Partition function of an Ising spin glass on a 4×4 cylinder

Spins σ = ±1 on sites a to p have H = −ΣJσσ′ over 28 bonds.
J = 1: ab, ae, bn, cd, ef, ei, ij, ko
J = −1: bc, dh, fj, im, jk, op
J = 2: cg, fg, gh, gk, mn, no
J = −2: am, bf, co, dp, hl, jn, kl, lp
Bound ln Z at kT = 2.

Bounds are rounded outwards (lower ones down, upper ones up), and the gaps between them come from the printed numbers.

As a trial state, keep only the tree ae, am, bf, cg, co, dp, fg, gh, hl, im, jn, kl, lp, mn, no. Correlations multiply along it, with t₁ = tanh(1/2) = 0.4621 and t₂ = tanh(1) = 0.7616, so the other bonds' J⟨σσ⟩ are: ab via mnocgf, −t₂⁷; bc via fg, t₂³; bn via fgco, t₂⁵; cd via ghlp, −t₂⁵; dh via pl, t₂³; ef via amnocg, t₁t₂⁶; ei via am, t₁²t₂; fj via gcon, −t₂⁵; gk via hl, 2t₂³; ij via mn, t₁t₂²; jk via nocghl, −t₂⁷; ko via lhgc, −t₂⁵; op via cghl, t₂⁵. Gibbs–Bogoliubov adds (t₁²t₂ + t₁t₂² + 4t₂³ − t₂⁵ + t₁t₂⁶ − 2t₂⁷)/T to 16 ln 2 + 2 ln cosh(1/2) + 13 ln cosh(1), so ln Z ≥ 17.836. Retuning the tree's correlations gives 18.189, with im moving most, to −0.82.

If a random tree contains each bond with probability ρ, then H is the mean of tree models with couplings J/ρ, and convexity bounds ln Z from above. With the two trees
ab, ae, bf, bn, cd, co, dh, dp, ei, fj, gh, jk, kl, ko, mn
am, bc, cg, dp, ef, fg, gh, gk, hl, ij, im, jn, lp, no, op
equally likely, ln Z ≤ 16 ln 2 + 9 ln cosh(1) + 6 ln cosh(2) ≤ 22.945. Weighting all spanning trees by Π|J| makes ρ = |J| times the effective resistance: it runs from about 0.35 on ko to about 0.70 on am. The unrounded values give 22.730.

Any n sites can hold Σρ ≤ n − 1, and within that limit the best ρ evens out |J|/ρ. Taking the densest part each time, and then contracting it, gives the bonds among b, c, d, f, g, h, j, k, l, n, o, p, with Σ|J| = 32 for eleven tree bonds; then the rest, with Σ|J| = 10 for four tree bonds. So ln Z ≤ 16 ln 2 + 11 ln cosh(16/11) + 4 ln cosh(5/4) ≤ 22.593, whatever the signs.

Splitting Z by the relative signs of some spins merges them into one, which feels the sum of their fields. Each line bounds one branch's ln Z with its own best ρ, after any constant ΣJσσ′/T among the merged spins.
c = k: field −b + d + 4g − j − 2l − o; 15 ln 2 + ln cosh(2) + 4 ln cosh(3/2) + 5 ln cosh(7/5) + 4 ln cosh(5/4) ≤ 21.5164
c = −k: field −b + d + j + 2l − 3o; 15 ln 2 + ln cosh(3/2) + 9 ln cosh(25/18) + 4 ln cosh(5/4) ≤ 20.6002
c = k = p: field −b − d + 4g − j − 4l − 2o; 14 ln 2 + 3 ln cosh(2) + 5 ln cosh(7/5) + 4 ln cosh(5/4) + ln cosh(1) ≤ 20.4853
c = k = −p: field −b + 3d + 4g − j; 14 ln 2 + ln cosh(2) + 2 ln cosh(3/2) + 8 ln cosh(5/4) + 2 ln cosh(1) ≤ 18.6935
c = −k = p: field −b − d + j − 4o; 14 ln 2 + ln cosh(2) + 8 ln cosh(5/4) + 4 ln cosh(1) ≤ 17.8502
c = −k = −p: field −b + 3d + j + 4l − 2o; 14 ln 2 + ln cosh(2) + 2 ln cosh(3/2) + 6 ln cosh(4/3) + 4 ln cosh(5/4) ≤ 19.5271
The table sums Z over these branches and those of further splits, giving each its own retuned tree for the lower bound. The spins are picked greedily for the upper bound, in an untimed search. Gaps are relative to ln Z − 16 ln 2, which by enumeration is 7.688.
spins merged | ln Z ≥ | ln Z ≤ | gap | time
ck | 18.217 | 21.853 | 47% | 0.2 s
ckp | 18.331 | 20.969 | 34% | 0.3 s
ckpn | 18.545 | 20.431 | 25% | 0.5 s
ckpnf | 18.638 | 19.888 | 16% | 0.8 s
ckpnfa | 18.738 | 19.122 | 5.0% | 1 s
ckpnfah | 18.760 | 18.841 | 1.1% | 2 s
ckpnfahi | 18.778 | 18.779 | 0.013% | 0.6 s

Of 16 rings of 4 bonds, abfe, abnm, bfjn, cdhg, cdpo, cgko, efji and klpo are frustrated. Enumeration gives the levels −32 (×2), −30 (×8), −28 (×24), −26 (×48), … and ln Z = 18.778. Bethe's choice ρ = 1 gives 18.845, which the bounds already show to be too high. At other temperatures, without branching, ln Z is bounded as follows.
T | tree ≥ | exact | reweighted ≤
8 | 11.51 | 11.64 | 12.00
4 | 12.85 | 13.24 | 14.51
1 | 33.08 | 33.30 | 42.76
1/2 | 64.75 | 64.77 | 84.70